Pairing of 6 active neutrons in the orbits above ⁹⁰Zr: quasi-spin bounds

Above a frozen core, the model keeps three levels (d5/2, s1/2, d3/2) at ε = 0, 1.2, 2 MeV, with room for Ω = 3, 1, 2 time-reversed pairs. All 6 neutrons are paired (seniority 0). With p_j pairs in level j, and S₊ = Σ S_j₊ creating a pair in any state,
H = 2.4 p₂ + 4 p₃ − G S₊S₋, G = 0.15 MeV.
Bound the lowest energy E in this sector.

Bounds are rounded outwards (lower ones down, upper ones up), and the terms that go into them to the safe side. Gaps come from the printed numbers, unless stated otherwise.

The levels are quasi-spins 3/2, 1/2, 1, with S_j₊S_j₋ = p_j(Ω_j − p_j + 1). The Fermi sea p = (3, 0, 0) gives E ≤ 0 − 0.15·(3·1) = −0.45. The total quasi-spin is ≤ 3, so its Casimir gives S₊S₋ ≤ 3·4 = 12 and E ≥ 0 − 0.15·12 = −1.8. The state φ that attains 12 fills each level to 1/2, and has energy (1/2)·10.4 − 1.8 ≤ 3.4000.

Schur complement. The state φ draws 3 of 6 places without replacement, so its energy variance is (3·3/5)·[37.76/6 − (10.4/6)²] ≤ 5.92. Orthogonal to φ the quasi-spin is ≤ 2, so S₊S₋ ≤ 2·3 and H ≥ 0 − 0.15·6 = −0.9. The lower root of (3.4 − E)(−0.9 − E) = 5.92 gives E ≥ −1.9970.

Barta. No off-diagonal element of H is positive, so E is at least the least local energy Hψ/ψ of any ψ > 0. With the amplitude Π x_j^p_j on each placement of the 3 pairs, Hψ/ψ = Σ 2ε_j p_j − G[3 + (Σ p_j/x_j)(Σ (Ω_j − p_j) x_j)]. For x = 1, 0.13, 0.13, the five lowest of the 6 fillings p and the highest are
(3, 0, 0): 0 − 0.15·(3 + 3·0.39) ≥ −0.6255
(0, 1, 2): 10.4 − 0.15·(3 + 23.07693·3) ≥ −0.4347
(2, 1, 0): 2.4 − 0.15·(3 + 9.69231·1.26) ≥ 0.1181
(1, 1, 1): 6.4 − 0.15·(3 + 16.38462·2.13) ≥ 0.7151
(2, 0, 1): 4 − 0.15·(3 + 9.69231·1.26) ≥ 1.7181
(1, 0, 2): 8 − 0.15·(3 + 16.38462·2.13) ≥ 2.3151
So E ≥ −0.6255.

Pair vibrations (RPA). Close the lowest level, with three pairs and energy 0. Let b = S_j₋/√Ω_j above and S_j₊/√Ω_j below. Then b†b is at most the number of excitations and [b, b†] ≤ 1, so Bogoliubov's sum of squares for true bosons, if stable, still bounds H from below. The modes solve
3/z + 1/(2.4 − z) + 2/(4 − z) = 1/0.15.
At z = 0.54047 the left side is at most 5.55073 + 0.53778 + 0.57812 < 1/0.15, so this chemical potential is stable, and the root below that is ≤ 0.54047. Its shift from the closed level gives the zero-point energy, so E ≥ 0 − (0.54047 − 0) ≥ −0.5405.

Cauchy–Schwarz. With weights w = 0.854122, 0.067434, 0.078444 of sum 1, S₊S₋ ≤ Σ S_j₊S_j₋/w_j, so H ≥ Σ f_j(p_j) with convex f_j:
f₁ = −(0.15/0.854122) p(4 − p), increments −0.5269, −0.1756, 0.1756
f₂ = 2.4 p − (0.15/0.067434) p(2 − p), increments 0.1756
f₃ = 4 p − (0.15/0.078444) p(3 − p), increments 0.1756, 4.0000
The 3 smallest increments end at 0.1756 (next: 0.1756) and give p = (2, 1, 0), so E ≥ −0.70248 + 0.1756 + 0 ≥ −0.52688.

The projected BCS state (S₁₊ + 0.077 S₂₊ + 0.046 S₃₊)³|0⟩/3! has a squared norm of about 1.03, the t³ coefficient of (1 + t)³ (1 + 0.005929 t) (1 + 0.002116 t)². It has ⟨p⟩ ≈ 2.97, 0.0173, 0.0124 and, from unrounded values, Σ 2ε_j⟨p_j⟩ ≤ 0.091272 and ⟨S₊S₋⟩ ≥ 4.109393, so E ≤ 0.091272 − 0.15·4.109393 ≤ −0.52513. Barta's least and greatest local energies Hψ/ψ for a converged ψ > 0 (6 components, 20 ms) give −0.52546 ≤ E ≤ −0.52545, with ⟨p⟩ ≈ 2.97, 0.0175, 0.0123. That upper bound is a gain of 0.07545 MeV on the sea, of which this projected state misses 0.42%.

The column G = 0.15 gives the gap from each lower bound above to −0.52545, as a share of that gain. The other two use their own gains, and retuned, unrounded bounds.
method | G = 0.0375 | G = 0.15 | G = 0.6 | time
Casimir | 8223% | 1689% | 196% | <1 ms
Schur | 27140% | 1950% | 95% | <1 ms
Barta | 170% | 133% | 26% | 20 ms
bosons | 2.8% | 20% | 99% | 8 ms
Cauchy–Schwarz | 0.075% | 1.9% | 78% | 50 ms